Casimir inequalities for the spin-(½, 5/2, 3/2) Heisenberg branched chain

Each cell n ∈ ℤ has spins aₙ, bₙ and cₙ of lengths ½, 5/2 and 3/2 (ħ = 1), and

H = Σₙ [aₙ·cₙ + cₙ·aₙ₊₁ + aₙ·bₙ].

Bound the ground-state energy per cell, e, in exact rationals by adding angular momenta.

Bounds and percentage ranges are rounded outwards (lower ends down, upper ends up), but a fraction's decimal after ≈ is rounded to the nearest. The gap and percentages come from the printed bounds.

Averaged over n, let x = ⟨aₙ·cₙ + cₙ·aₙ₊₁⟩/2 and y = ⟨aₙ·bₙ⟩, so that e = 2x + y. A block here is two groups of spins, with one coupling inside each and one between them. The pairs in a group of total length A add up to [A(A + 1) − Σs(s + 1)]/2, and groups of lengths A ≥ B have a scalar product in [−B(A + 1), AB]. A block's lowest level, averaged over its images under the lattice's symmetries, is a linear inequality on the means, and a linear program combines these.

Single bonds give x ≥ −5/4 and y ≥ −7/4, so e ≥ −5/2 − 7/4 = −17/4 = −4.25.

Blocks of three spins:
- a₂·(c₁ + c₂) ≥ −½×(3 + 1), so x ≥ −1 (the last optimum had −5/4).
- a₁·(b₁ + c₁) ≥ −½×(4 + 1), so x + y ≥ −5/2 (was −3).
Then e = x + (x + y) ≥ −1 − 5/2 = −7/2 = −3.5. An optimal point is x = −1, y = −3/2.

Blocks of four spins:
- a₂·(c₁ + b₂ + c₂) ≥ −½×(11/2 + 1), so 2x + y ≥ −13/4 (was −7/2).
Then e = (2x + y) ≥ −13/4 = −3.25. An optimal point is x = −3/4, y = −7/4. Such blocks of five or six gain nothing in x and y alone.

All two-group blocks of up to six among seven consecutive spins (ordered a₁, b₁, c₁, a₂, …), with 13 unknowns, stay at −13/4.

From above, take products of blocks in which two groups at full length are coupled to their least total spin. The projection theorem gives the moments, and a bond between blocks has their product. Periods of 1, 2 and 3 cells were searched.
- Single spins, repeated every cell: point a₁ up and b₁, c₁ down. Then x = −3/4 and y = −5/4, so e ≤ −11/4 = −2.75.
- Pairs: nothing lower was found.
- Up to five spins, repeated every cell: couple b₁ + c₁ (spin 4) with a₁ to total spin 7/2, pointing up, so that ⟨a₁·b₁⟩ = −25/16, ⟨a₁·c₁⟩ = −15/16, ⟨bᶻ₁⟩ = 175/72, ⟨cᶻ₁⟩ = 35/24 and ⟨aᶻ₁⟩ = −7/18. Then x = (−245/432 − 15/16)/2 = −325/432 and y = −25/16, so e ≤ −1325/432 ≈ −3.0671.

Numerically, locally translation-invariant density matrices on 7 spins certify e ≥ −3.23551 (5 s for the best cluster tried), and a matrix-product state of bond dimension 16 certifies e ≤ −3.23458 (1 s). The gap between the rational bounds −13/4 and −1325/432 is 0.183, about 5.7% of |e| ≈ 3.23458. By the numerical bounds, the rational lower bound's own error is 7 to 9% of that gap.

The matrix-product state has x = −0.872 and y = −1.491 (uncertified).

With coupling J on the y bonds, e = 2x + Jy. The inequalities above give:

J | optimal x, y | e ≥
0 to 1 | −1, −5/4 | −2 − (5/4)J
1 to 4 | −3/4, −7/4 | −3/2 − (7/4)J